A parabolic quantum dot with Rashba coupling and an exchange field

An electron in the continuum plane has H = ½π² + ½r² + 1.5(σ_xπ_y − σ_yπ_x) − 0.1σ_z, with π = p, Pauli matrices σ and ħ = m = e = 1. Enclose E, the lowest level with J = L_z + σ_z/2 = −3/2.

Bounds, including intermediate ones, are rounded outwards (lower ones down, upper ones up). Relative gaps and percentages come from the printed numbers.

With n₊ and n₋ circular quanta, L_z = n₊ − n₋ and the energy is 1 + n₊ + n₋ − 0.1σ_z. The coupling raises n₊ while turning ↑ to ↓, with the squared element 2.25(n₊ + 1), and raises n₋ while turning ↓ to ↑, with 2.25(n₋ + 1). The sector is a chain with energies aᵢ and bonds bᵢ from i to i + 1:
i | n₊, n₋, spin | aᵢ | bᵢ²
0 | 0, 1, ↓ | 2.1 | 4.5
1 | 0, 2, ↑ | 2.9 | 2.25
2 | 1, 2, ↓ | 4.1 | 6.75
3 | 1, 3, ↑ | 4.9 | 4.5
4 | 2, 3, ↓ | 6.1 | 9
5 | 2, 4, ↑ | 6.9 | 6.75
6 | 3, 4, ↓ | 8.1 | 11.25
7 | 3, 5, ↑ | 8.9 | 9
8 | 4, 5, ↓ | 10.1 | 13.5
9 | 4, 6, ↑ | 10.9 | 11.25
10 | 5, 6, ↓ | 12.1 | 15.75
11 | 5, 7, ↑ | 12.9 | 13.5

Read as a gauge field, the coupling costs 2.25, and the diamagnetic inequality gives H ≥ 1 − 2.25 − 0.1 = −1.35.

Cutting the chain gives upper bounds. For lower bounds, Cauchy–Schwarz trades each bond b of the tail for shifts −w and −b²/w of its two sites. If the tail then stays above ε, there are at most as many levels below ε as negative pivots dᵢ = aᵢ − ε − bᵢ²/dᵢ₊₁.

Keep 5 sites, with w alternating between 1.6 and 1.2 from b₄ on. Site 5 becomes 6.9 − 1.2 − 9/1.6 ≥ 0.075, and site 6 becomes 8.1 − 1.6 − 6.75/1.2 ≥ 0.875. Every two sites these rise by 0.59 and 0.13. At ε = −0.075:
  d₄ = 6.175 − 1.6 ≈ 4.575
  d₃ = 4.975 − 4.5/4.575 ≈ 3.991393
  d₂ = 4.175 − 6.75/3.991393 ≈ 2.483861
  d₁ = 2.975 − 2.25/2.483861 ≈ 2.069152
  d₀ = 2.175 − 4.5/2.069152 ≈ 0.00020
With no negative pivots, E ≥ −0.075. The plain cut at ε = −0.060 has
  d₄ = 6.16
  d₃ = 4.96 − 4.5/6.16 ≈ 4.22948
  d₂ = 4.16 − 6.75/4.22948 ≈ 2.56406
  d₁ = 2.96 − 2.25/2.56406 ≈ 2.082485
  d₀ = 2.16 − 4.5/2.082485 ≈ −0.00088
With one negative pivot, E ≤ −0.060.

Keep 10 sites, with w alternating between 1.2 and 1.4 from b₉ on. Site 10 becomes 12.1 − 1.4 − 11.25/1.2 ≥ 1.3250000, and site 11 becomes 12.9 − 1.2 − 15.75/1.4 ≥ 0.4500000. Every two sites these rise by 0.13 and 0.39. At ε = −0.0737139:
  d₉ = 10.9737139 − 1.2 ≈ 9.773714
  d₈ = 10.1737139 − 13.5/9.773714 ≈ 8.792458
  d₇ = 8.9737139 − 9/8.792458 ≈ 7.95010935
  d₆ = 8.1737139 − 11.25/7.95010935 ≈ 6.75863902
  d₅ = 6.9737139 − 6.75/6.75863902 ≈ 5.97499212
  d₄ = 6.1737139 − 9/5.97499212 ≈ 4.66743576
  d₃ = 4.9737139 − 4.5/4.66743576 ≈ 4.00958708
  d₂ = 4.1737139 − 6.75/4.00958708 ≈ 2.490248779
  d₁ = 2.9737139 − 2.25/2.490248779 ≈ 2.070189714
  d₀ = 2.1737139 − 4.5/2.070189714 ≈ 0.000000076
With no negative pivots, E ≥ −0.0737139. The plain cut at ε = −0.0737124 has
  d₉ = 10.9737124
  d₈ = 10.1737124 − 13.5/10.9737124 ≈ 8.943499733
  d₇ = 8.9737124 − 9/8.943499733 ≈ 7.967394933
  d₆ = 8.1737124 − 11.25/7.967394933 ≈ 6.761707586
  d₅ = 6.9737124 − 6.75/6.761707586 ≈ 5.97544385405
  d₄ = 6.1737124 − 9/5.97544385405 ≈ 4.66754813508
  d₃ = 4.9737124 − 4.5/4.66754813508 ≈ 4.00960879147
  d₂ = 4.1737124 − 6.75/4.00960879147 ≈ 2.49025639443
  d₁ = 2.9737124 − 2.25/2.49025639443 ≈ 2.07019097745
  d₀ = 2.1737124 − 4.5/2.07019097745 ≈ −0.000000098
With one negative pivot, E ≤ −0.0737124.

In exact arithmetic, with gaps relative to the oscillator energy 1:
sites | first w | lower | upper | relative gap | seconds
1 | 2.3 | −0.3 | 2.2 | 2.5 | 0.03
2 | 1.2 | −0.24 | 0.35 | 0.59 | 0.04
3 | 1.8 | −0.10 | 0.10 | 0.20 | 0.03
4 | 1.2 | −0.090 | −0.029 | 0.061 | 0.03
5 | 1.6 | −0.075 | −0.060 | 0.015 | 0.04
6 | 1.2 | −0.0744 | −0.0711 | 0.0033 | 0.04
8 | 1.2 | −0.073729 | −0.073640 | 8.9e-5 | 0.04
10 | 1.2 | −0.0737139 | −0.0737124 | 1.5e-6 | 0.04
12 | 1.2 | −0.073713654 | −0.073713638 | 1.6e-8 | 0.04

The eigenstate's weights on sites 0 to 9 are about 0.3797, 0.3987, 0.1446, 0.0607, 0.0125, 0.0032, 4.7e-4, 8.3e-5, 9.6e-6 and 1.3e-6 (uncertified). They give ⟨σ_z⟩ ≈ −0.075. Second-order perturbation theory from site 0 gives 2.1 − 4.5/0.8 ≈ −3.525, which is below the best lower bound by 345% of 1.

The lowest level at six values of J:
J | without the coupling | lower | upper
3/2 | 1.9 | −0.09589 | −0.09588
1/2 | 0.9 | −0.52357 | −0.52356
−1/2 | 1.1 | −0.50045 | −0.50044
−3/2 | 2.1 | −0.07372 | −0.07371
−5/2 | 3.1 | 0.47378 | 0.47379
−7/2 | 4.1 | 1.08739 | 1.08740
Of these, J = 1/2 is the lowest.